Gap at charge neutrality of a Dirac cone in an oblique superlattice with plane group p1

In the infinite plane, H = σ·p + U + mσz with p = −i∇ and

U = −0.3 C₂ − 0.3 C₃
m = 0.2 + 0.4 C₁
C₁ = sin x
C₂ = cos y
C₃ = cos(x − y)

The coordinates are the phases of the reciprocal basis vectors b₁ and b₂, the second anticlockwise of the first, and energies are in units of ħ|b₁| times the cone's velocity. Reciprocal vectors G = (h, j) have integer entries, and |G|² = h² + 0.5hj + 2j². Number the bands in order as …, −1, 1, …, continuing from the bare cones. Bound Δ = min E₁(k) − max E₋₁(k). Γ is the point k = 0.

Bounds, including those on ‖W‖ and |k| below, are rounded outwards (lower ones down, upper ones up). Percentages and bounds on Δ come from the printed numbers.

Subdivision bounds the two entries of W = U + mσz: −0.67 ≤ 0.2 + 0.4 C₁ − 0.3 C₂ − 0.3 C₃ ≤ 1.07 and −1.07 ≤ −0.2 − 0.4 C₁ − 0.3 C₂ − 0.3 C₃ ≤ 0.67. So ‖W‖ ≤ 1.07.

H has no lowest level, so a truncated matrix A gives no bound by itself. In the window |E| < 0.8, and for |k| ≤ 0.804, an omitted wave keeps a margin d = |G| − 0.804 − 1.07 − 0.8. If every d is positive, the omitted block of H − E has an inverse between ±1/d, even while W is being switched on. So by the Schur complement, with N states kept, bands −1 and 1 lie between levels N/2 and N/2 + 1 of A − R and the same levels of A + R, where R = Σ W|p⟩⟨p|W/d over the omitted states. A bound counts only if it falls inside the window. Where a coarse search puts the edges:

states | least d | E₋₁ at (0, 0), in A | certified | E₁ at (0, 0), in A | certified
22 | (√5 − 0.804) − 1.87 ≈ −0.44 | −0.1585 | no bound | 0.1585 | no bound
46 | (√10 − 0.804) − 1.87 ≈ 0.49 | −0.1580 | [−0.1591, −0.1569] | 0.1580 | [0.1569, 0.1591]
86 | (√20 − 0.804) − 1.87 ≈ 1.80 | −0.15793 | [−0.15793, −0.15792] | 0.15793 | [0.15792, 0.15793]

In A, E₋₁ is too low with 22 or 46 states, and E₁ is too high with 22 or 46 states. The zone is a polygon with corners (19/31, −14/31), (12/31, 14/31), (12/31, −17/31), (−12/31, 17/31), (−12/31, −14/31) and (−19/31, 14/31).

k | bare cones | E₋₁ | E₁
(0, 0) | 0, 0 | [−0.158, −0.157] | [0.157, 0.158]
(1/2, 0) | −0.50, 0.50 | [−0.331, −0.330] | [0.330, 0.331]
(0, 1/2) | −0.71, 0.71 | [−0.671, −0.670] | [0.670, 0.671]
(1/2, −1/2) | −0.79, 0.79 | [−0.694, −0.692] | [0.692, 0.694]
(19/31, −14/31) | −0.80, 0.80 | [−0.680, −0.679] | [0.670, 0.671]
(12/31, 14/31) | −0.80, 0.80 | [−0.671, −0.670] | [0.679, 0.680]

A is affine in k. On a triangle, the top Ritz value of A + R in the centre's states up to band −1 is convex, and so greatest at a corner. Six triangles give E₋₁ ≤ 0.209:

corners | top Ritz value there
(0, 0), (−12/31, −14/31), (−19/31, 14/31) | −0.071, −0.321, −0.316
(0, 0), (−12/31, 17/31), (−19/31, 14/31) | −0.040, −0.670, −0.635
(19/31, −14/31), (−12/31, −14/31), (0, 0) | −0.547, −0.551, −0.055
(19/31, −14/31), (−12/31, 17/31), (0, 0) | −0.072, −0.224, −0.140
(19/31, −14/31), (12/31, −17/31), (−12/31, −14/31) | −0.601, −0.655, −0.516
(19/31, −14/31), (12/31, 14/31), (−12/31, 17/31) | 0.209, −0.590, −0.426

For E₁, add to A − R a large multiple of the projector on the centre's states up to band −1. By its rank, the least eigenvalue is still at most the level that bounds E₁. That is concave, and so least at a corner. Six triangles give E₁ ≥ −0.216:

corners | least eigenvalue there
(0, 0), (−12/31, −14/31), (−19/31, 14/31) | 0.070, 0.310, 0.316
(0, 0), (−12/31, 17/31), (−19/31, 14/31) | 0.040, 0.661, 0.645
(19/31, −14/31), (−12/31, −14/31), (0, 0) | 0.531, 0.520, 0.055
(19/31, −14/31), (−12/31, 17/31), (0, 0) | 0.066, 0.222, 0.140
(19/31, −14/31), (12/31, −17/31), (−12/31, −14/31) | 0.589, 0.665, 0.496
(19/31, −14/31), (12/31, 14/31), (−12/31, 17/31) | −0.216, 0.612, 0.429

Conversely, E₋₁ ≥ −0.1579290 at Γ and E₁ ≤ 0.1579290 there too, so Δ ≤ 0.3158580. The slack is the distance to that, as a share of its size. Now bisect the worst cell repeatedly, each half keeping its parent's bound if that is better.

triangles | max E₋₁ ≤ | min E₁ ≥ | Δ ≥ | slack | time
6 + 6 | 0.209 | −0.216 | −0.425 | 235% | 0.1 s
24 + 24 | −0.091 | 0.091 | 0.182 | 42% | 0.6 s
100 + 100 | −0.1572 | 0.1572 | 0.3144 | 0.46% | 2.6 s
400 + 400 | −0.1579271 | 0.1579271 | 0.3158542 | 0.0012% | 12 s

So 0.3158542 ≤ Δ ≤ 0.3158580. Discarding the cells whose bounds rule them out puts the maximum within 0.0036 of Γ and the minimum within 0.002 of Γ, up to symmetry.